A moment bootstrap for the extended Hubbard model on the body-centred cubic lattice at n = 5/6

Spin-½ electrons move on an infinite three-dimensional lattice. The bond vectors, in the lattice basis, are (1,0,0), (0,1,0), (0,0,1), (1,1,1). Each site has eight bonds.

  H = Σ_bonds [−t T_ij + V n_i n_j] + Σ_sites U d_i,

with T_ij = Σ_σ (c†_iσ c_jσ + h.c.), n_i = n_i↑ + n_i↓ and d_i = n_i↑ n_i↓. Here t = 1, V = −0.5 and U = 16. There are n = 5/6 electrons per site, and e is the ground-state energy per site. Which families of operators raise the lower bound on e most?

Bounds on e are rounded outwards (lower ones down, upper ones up). Gaps and percentages come from the rounded bounds.

For any operators O_a, the matrix ⟨O_a† O_b⟩ is positive semidefinite. The expectation values (moments) of a ground state averaged over the symmetries of H obey this. So the least energy of all symmetric moments that do, and that have the given density, is a lower bound, which a sum of squares certifies. Sites are named by position, so 100 is the site at (1,0,0). The equation of motion
  [c↑(111), H] = −[c↑(000) + c↑(011) + c↑(101) + c↑(110) + c↑(112) + c↑(121) + c↑(211) + c↑(222)] + 16 n↓(111) c↑(111) − 0.5 [n(000) + n(011) + n(101) + n(110) + n(112) + n(121) + n(211) + n(222)] c↑(111)
suggests which O to try.

Positive density matrices on single bonds, kept throughout, give e ≥ −5.6227. At that optimum the amplitudes g = ⟨c†_i↑ c_j↑⟩ around a site have Σg² = 8 × 0.366² ≈ 1.072, above Pauli's limit ⟨n↑⟩(1 − ⟨n↑⟩) = 0.417 × 0.583 ≈ 0.243. Operators are taken from windows: those of radius 0 and 1, counted in bonds, around the sites 000 001 010 011 100 101 110 111 hold 8 and 40 sites. Taking as O every c_i and c†_i in the largest window gives −3.7161. That optimum has Σg² = 8 × 0.144² ≈ 0.166. The site is empty, spin up, spin down or doubly occupied with probabilities 0.180, 0.4035, 0.4035 and 0.013, for which Cauchy–Schwarz allows 0.4035(√0.180 + √0.013)² ≈ 0.117, so no state has these moments. Adding b_iσ = (2n_i,−σ − 1)c_iσ gives −2.9161.

Upper bounds come from trial states. Uncorrelated sites, filled at random so as to minimize just the on-site terms, have energy −25/18. A Hartree–Fock state (local spins up to 0.41, a net spin of 0.27 per site) gives e ≤ −2.1148. Separate rods holding 7/12 of the bonds, in matrix-product states of bond dimension 50, give e ≤ −2.0199. Large domains of trial states with densities 1/2 and 1 give e ≤ −2.1481. A gap is the distance from a lower bound to −2.1481, relative to the energy −25/18 + 2.1481 ≈ 0.7592 gained over the uncorrelated sites.

Each round now tries every remaining family and keeps the best. One-site operators fill the window of radius 1, and the others that of radius 0, which has 13 bonds. Here a pair i, j is a bond; l is two bonds from i; ñ_i = n_i − 1; S is the spin. Adjoints and all spin components are included. The 4-site ρ is the density matrix of the sites 000 001 011 111. Each entry is the rise of the rounded lower bound, in percent of the distance 0.7680 from −2.9161 to the upper bound, and 0 stands for anything under 0.05.
family | new moments at first | round 1 | round 2 | round 3 | round 4 | round 5
{n_i, n_i², S_i, c†_i c_j} | 123 | 0.4 | 0 | 0.3 | 0.2 | 0.1
{c_i c_i, c_i c_j} | 43 | 0 | 0 | 0 | 0 | 0
ñ_i c_j | 77 | 8.6 | kept | kept | kept | kept
S_i c_j | 91 | 4.8 | 4.8 | kept | kept | kept
c†_i c_j c_j | 77 | 0.4 | 1.7 | 1.8 | 1.4 | 0.9
S_i S_j | 20 | 0.8 | 0 | 0 | 0 | 0
S_i b_j | 91 | 2.8 | 0.8 | 2.6 | kept | kept
c_i c_l | 21 | 0 | 0 | 0 | 0 | 0
S_i S_l | 24 | 0 | 0 | 0 | 0 | 0
4-site ρ | 162 | 7.8 | 1.8 | 2.0 | 1.7 | kept
Once S_i c_j is in, the gain from S_i b_j grows from 0.8% to 2.6%. Once ñ_i c_j is in, the gain from c†_i c_j c_j grows from 0.4% to 1.7%. Most of what 4-site ρ offered in round 1 is also supplied by ñ_i c_j. Most of what S_i b_j offered in round 1 is also supplied by ñ_i c_j.

In the ladder each row adds to those above it. The last columns are some uncertified means at one optimum. Sums and limits use their unrounded values.
added | moments | largest matrix | seconds for this solve alone | lower bound | gap | d_i | T_ij | n_i n_j | S_i·S_j | Σg² | its Cauchy–Schwarz limit
bonds only | 10 | 4 | <0.1 | −5.6227 | 458% | 0.078 | 1.464 | 0.510 | −0.383 | 1.072 | 0.203
c_i | 24 | 40 | <0.1 | −3.7161 | 207% | 0.013 | 0.577 | 0.808 | −0.606 | 0.166 | 0.117
b_i | 52 | 80 | 0.2 | −2.9161 | 101% | 0.025 | 0.446 | 0.762 | −0.505 | 0.100 | 0.138
ñ_i c_j | 129 | 106 | 0.4 | −2.8499 | 92% | 0.015 | 0.419 | 0.710 | −0.282 | 0.088 | 0.121
S_i c_j | 244 | 132 | 0.7 | −2.8132 | 88% | 0.018 | 0.416 | 0.721 | −0.094 | 0.086 | 0.127
S_i b_j | 399 | 158 | 2 | −2.7935 | 85% | 0.020 | 0.418 | 0.718 | −0.087 | 0.087 | 0.130
4-site ρ | 524 | 158 | 2 | −2.7804 | 83% | 0.019 | 0.418 | 0.708 | −0.083 | 0.087 | 0.129
c†_i c_j c_j | 656 | 184 | 3 | −2.7736 | 82% | 0.019 | 0.418 | 0.703 | −0.086 | 0.087 | 0.129
all the others at once | 934 | 184 | 4 | −2.7731 | 82% | 0.019 | 0.418 | 0.702 | −0.087 | 0.087 | 0.128
A spin with eight neighbours has Σ_j S_i·S_j ≥ −2.5. In the row 'ñ_i c_j', a site holds a spin with probability 0.803, which allows −2.008, yet the sum is −2.259. The later rows respect this to 0.01.

From the bound −2.7736 after round 5, leaving out c_i costs 0.7930; b_i costs 0.3996; ñ_i c_j costs 0.0476; S_i c_j costs 0.0386; S_i b_j costs 0.0165; 4-site ρ costs 0.0094; c†_i c_j c_j costs 0.0068.

The gap 0.6250 of the best bound splits among the terms of H by the difference of their uncertified means:
term | coefficient per site | mean in the bound | in the best trial state | part of the gap
d_i | 16 | 0.01889 | 0.02186 | 0.0475
T_ij | −4 | 0.41760 | 0.25521 | 0.6496
n_i n_j | −2 | 0.70243 | 0.73853 | −0.0722
These approximate parts add up to 0.6249.

Result: −2.7731 ≤ e ≤ −2.1481, a gap of 82%. The best single-domain mean-field energy found, −2.1148, is too high by 0.0333 to 0.6583.